Heat-bath dynamics of sequences of 3 letters with forbidden neighbours

Each site of an infinite chain holds one of a, b, c. There may be no string bc, ca or cc. All allowed configurations have equal weight. At rate 1 each site is redrawn given all the others. Bound the generator's gap Δ in equilibrium.

All bounds are rounded outwards (lower ones down, upper ones up). The percentage width comes from the printed bounds, as does the percentage after “at least”, which is rounded down.

Minus the generator is H = Σhᵢ, with projectors hᵢ = 1 − (conditional average over site i). In each context, with a dot for that site, the odds of a:b:c are
1:1:0 in a·a b·a b·b
1:1:1 in a·b
Elsewhere its value is forced.
The moves connect all fillings of 3 or more sites, so only constants are invariant.

On 2 free sites (in parentheses) between fixed ones, the nonzero blocks of H are
a(aa,ab,ba,bb,cb)a (and 1 more with this spectrum): [[6,−3,−3,0,0], [−3,7,0,−2,−2], [−3,0,6,−3,0], [0,−2,−3,7,−2], [0,−2,0,−2,4]]/6, characteristic polynomial x(x − 1)(x − 2)(6x² − 12x + 5), eigenvalues 0, (6 − √6)/6, 1, (6 + √6)/6, 2
a(aa,ab,ac,ba,bb,cb)b: [[7,−2,−2,−3,0,0], [−2,8,−2,0,−2,−2], [−2,−2,4,0,0,0], [−3,0,0,6,−3,0], [0,−2,0,−3,7,−2], [0,−2,0,0,−2,4]]/6, eigenvalues 0, 1/2, 2/3, 4/3, 3/2, …
a(aa,ba)c (and 3 more with this spectrum): [[1,−1], [−1,1]]/2, eigenvalues 0, 1
b(aa,ab,ba,bb)a: [[2,−1,−1,0], [−1,2,0,−1], [−1,0,2,−1], [0,−1,−1,2]]/2, eigenvalues 0, 1 (×2), 2

A short certificate, checked exactly, is M = 0.5{h₁,h₂} + 0.5{h₂,h₃} + {h₁,h₃} + ΣᵢΣ_P aᵢ(P) Pᵢ ≥ 0, where h = ΣP, with one projector P for each context:
context | a₁, a₂, a₃ | 1 − Σa
a·a, b·b | 0.1, 0.5, 0.13 | 0.27
a·b | 0.2, 0.33, 0.2 | 0.27
b·a | 0.2, 0.35, 0.18 | 0.27
The anticommutators have total weight 1 at each distance up to 2, as in H², and farther terms commute and have products ≥ 0. So the translates of M add up to at most H² − 0.27H, and Δ ≥ 0.27.

The transfer matrix on a, b, c is [[1,1,1], [1,1,0], [0,1,0]]. From x³ − 2x² − 1 = 0 its top eigenvalue is 2.206, with left vector (1, 1.206, 0.4534) and right (1, 0.8295, 0.3761). Unrounded, these give P(aa) = 0.20889, P(ab) = 0.17327, P(ac) = 0.07856, P(ba) = 0.25183, P(bb) = 0.20889, P(cb) = 0.07856.

Upper bounds. A test function Σₓe^(ikx)uₓ gives Δ ≤ f/S, its Dirichlet form over its variance, per site. Below, [w] is 1 where the string w occurs and 0 elsewhere. For u = [c] at k = 2π/3, f sums probability × rate × |change|² over one direction of each move that contributes: (c→a) 0.07856 × 1/3 × 1; (c→b) 0.07856 × 1/3 × 1. S is the Fourier sum of the covariances at all distances, and both come from unrounded values. The best few distinct bounds from each length of string, with k the best multiple of π/2 or π/3 for each u:
u | mean | covariance at distance 0, 1, … | k | S | f | Δ ≤
[a] | 0.461 | 0.248, −0.00337, −0.0228 | π/2 | 0.298 | 0.204 | 0.685
[c] | 0.0786 | 0.0724, −0.00617, −0.00617 | 2π/3 | 0.08664 | 0.05237 | 0.605
[a] − [b] | 0 | 0.921, −0.00732, −0.0852 | π/2 | 1.107 | 0.7643 | 0.691
[a] − [c] | 0.382 | 0.393, −0.0157, −0.0352 | π/2 | 0.470 | 0.309 | 0.658
[ac] | 0.0786 | 0.0724, −0.00617, −0.00617 | 2π/3 | 0.08664 | 0.05237 | 0.605
[ba] | 0.252 | 0.188, −0.0634, −0.0116 | 2π/3 | 0.2777 | 0.2660 | 0.958
[acb] | 0.0786 | 0.0724, −0.00617, −0.00617 | 2π/3 | 0.08664 | 0.05237 | 0.605
[bac] | 0.0429 | 0.0411, −0.00184, −0.00184 | 2π/3 | 0.04936 | 0.04644 | 0.941
Optimizing u on 2, 3, 4, 5, 6 sites (3, 7, 16, 35, 77 parameters, 0.06 s) gives Δ ≤ 0.410, 0.3913, 0.39005, 0.38988, 0.38986 at k = 13π/24, 9π/16, 9π/16, 9π/16, 9π/16.

Lower bounds. Let εₘ be the least nonzero level of m consecutive terms with the worst fixed boundary. Terms more than 1 apart commute, so their products are ≥ 0, and ‖h‖ ≤ 1. Squaring the block and adding its translates, as Knabe did, then gives Δ ≥ (mεₘ − 1)/(m − 1). Gosset and Mozgunov's weights j(m + 1 − j) on the terms give (ε₇ − 1/12) at m = 7. More flexibly, a semidefinite program makes Σᵢⱼhᵢhⱼ/(m − |i − j|) − γΣhᵢ/m + Y⊗1 − 1⊗Y ≥ 0 on the block, where Y acts on the excited states of m − 1 terms, within each class of strings that they connect. Over all translates Y cancels and only distant products are missing, so H² ≥ γH and Δ ≥ γ.
m | largest matrix | εₘ ≥ | that boundary | Knabe | Gosset–Mozgunov | unknowns in Y | γ | seconds
2 | 6 | 1/2 | a…b | none | none | 6 | 0.163 | 0.02
3 | 13 | 0.4226 | a…b | 0.1339 | 0.170 | 45 | 0.362 | 0.04
4 | 29 | 0.4167 | a…b | 0.222 | 0.257 | 257 | 0.3814 | 0.08
5 | 64 | 0.4137 | a…b | 0.267 | 0.296 | 1336 | 0.3876 | 0.9
6 | 141 | 0.4026 | a…b | 0.283 | 0.3064 | 6686 | 0.38920 | 38
7 | 311 | 0.4070 | a…a | 0.308 | 0.323 | – | not run | 0.1

What mattered at m = 5. Each version of that inequality is limited by a worst block state (uncertified), whose products at distance 0, 1, … add up to about the best γ, in units of its energy. With Y = 0 it has 11, 24, 30, 24, 11% of its energy on successive terms, whereas Y forces equal shares.
version | % of its energy in the leading contexts | products by distance | γ
Y = 0 | a·b: 64, b·a: 12, a·a: 12, b·b: 12 | 1.000, −0.757, 0.035, 0.004, 0.0002 | 0.282
no products beyond distance 1 | a·b: 64, a·a: 12, b·b: 12, b·a: 12 | 1.000, −0.748 | 0.251
full | a·b: 66, b·a: 12, a·a: 11, b·b: 11 | 1.000, −0.665, 0.048, 0.004, 0.0003 | 0.3876

So 0.38920 ≤ Δ ≤ 0.38986, a width of 0.17% of the upper bound. The level ε₇ exceeds Δ by at least 4.3%.